Effective mass along ∇z from the ground state's density, in a hexagonal lattice with space group P6mm

In the infinite continuum, H = −∇² + (∇²√ρ)/√ρ has ground state √ρ, where

ρ = 1 + 0.2 C₁ − 0.25 C₂
C₁ = cos z
C₂ = [cos x + cos y + cos(x − y)] sin z

The coordinates are the phases of the reciprocal basis vectors, in which ∇² = ∂x² + ∂x∂y + ∂y² + 0.5∂z². For small k along ∇z the lowest band is φ|k|². Bound φ = m/m*, which is also a mean-field condensate's superfluid fraction at this density.

Bounds are rounded outwards (lower ones down, upper ones up). Percentages come from the printed numbers.

For periodic u, the state √ρ exp(iκ(z + u)) has energy κ²J, where J = ⟨ρ|∇(z + u)|²⟩ is a mean over the cell. The best u is exact to order κ², so φ = min J/0.5. Subdividing the cell proves 0.22 ≤ ρ ≤ 1.78, so φ ≥ 0.22. By Cauchy–Schwarz, any conserved current also gives a lower bound. A uniform one gives φ ≥ 1/⟨1/ρ⟩ ≥ 0.92, and straight streamlines (Leggett) the mean of each line's harmonic mean, φ ≥ 0.92. At fixed z, ρ averages to 1 + 0.2 cos z, so the best u(z) gives the harmonic mean of that, φ ≤ 0.980.

Any u has a residual r = ∇·ρ∇(z + u), and correcting it would lower J by exactly ⟨r (−∇·ρ∇)⁻¹ r⟩. Replacing ρ there by its extremes puts the minimum between J − R/0.22 and J − R/1.78, where R = ⟨r (−∇²)⁻¹ r⟩. These eight waves are needed, with −∇²f = tf:

wave | t | mean square
f₁ = sin z | 0.5 | 1/2
f₂ = [cos x + cos y + cos(x − y)] cos z | 1.5 | 3/4
f₃ = cos x + cos y + cos(x − y) | 1 | 3/2
f₄ = sin 2z | 2 | 1/2
f₅ = [cos x + cos y + cos(x − y)] cos 2z | 3 | 3/4
f₆ = [cos x + cos y + cos(x − y)] sin 2z | 3 | 3/4
f₇ = [cos(2x − y) + cos(x − 2y) + cos(x + y)] sin 2z | 5 | 3/4
f₈ = [cos 2x + cos 2y + cos(2x − 2y)] sin 2z | 6 | 3/4

∇z·∇C₁ = −0.5 f₁ and ∇z·∇C₂ = 0.5 f₂. So u = 0 has r = −0.1 f₁ − 0.125 f₂ and R = 0.1²×(1/2)/0.5 + 0.125²×(3/4)/1.5 ≈ 0.01781, giving 0.838 ≤ φ ≤ 0.980, which gains nothing from below. Next vary u in f₁ and f₂.

−∇·(C₁∇f₁) = (1/2) f₄
−∇·(C₂∇f₁) = −(1/2) f₅
−∇·(C₁∇f₂) = (1/2) f₃ + f₅
−∇·(C₂∇f₂) = (3/4) f₄ + (3/4) f₆ + (5/4) f₇ + (3/4) f₈

With coefficients c₁ and c₂, J = 0.5 + 0.1 c₁ + 0.1875 c₂ + 0.25 c₁² + 1.125 c₂². Near its minimum, u = −0.2 f₁ − 0.08 f₂ has J ≈ 0.48220 and
r = −0.005 f₂ + 0.008 f₃ + 0.005 f₄ + 0.041 f₅ − 0.015 f₆ − 0.025 f₇ − 0.015 f₈.
Then R ≈ 0.000713 (its largest parts being 59% from f₅, 13% from f₃ and 13% from f₇), so 0.9579 ≤ φ ≤ 0.9636. The best u has the symmetry of ∇z·∇ρ, and all such waves up to a cutoff give:

symmetrized waves in u | J/0.5 ≤ | φ ≥ | φ ≤ | width/(1 − φ) | time
5 with t ≤ 1.5 | 0.9642 | 0.9583 | 0.9635 | 14% | 1 ms
13 with t ≤ 4 | 0.9632 | 0.9615 | 0.9630 | 4.0% | 1 ms
30 with t ≤ 8 | 0.96274 | 0.96261 | 0.96273 | 0.32% | 2 ms
68 with t ≤ 16 | 0.9627028 | 0.9626970 | 0.9627021 | 0.014% | 2 ms
151 with t ≤ 29.5 | 0.96270084 | 0.96270061 | 0.96270082 | 0.00056% | 6 ms

So 1.03874431 ≤ m*/m ≤ 1.03874454. Second order in ρ − 1 gives 1 − 0.01781/0.5, which is provably too high, by about 4.5% of 1 − φ. Along ∇x, φ lies in [0.9835, 0.9836], so that direction is lighter.

Changing the modulation gives:

ρ | second order | certified φ
1 + 0.1 C₁ − 0.125 C₂ | 0.9911 | [0.9909, 0.9910]
1 − 0.25 C₂ | 0.9844 | [0.9837, 0.9838]
1 + 0.2 C₁ | 0.9800 | [0.9797, 0.9798]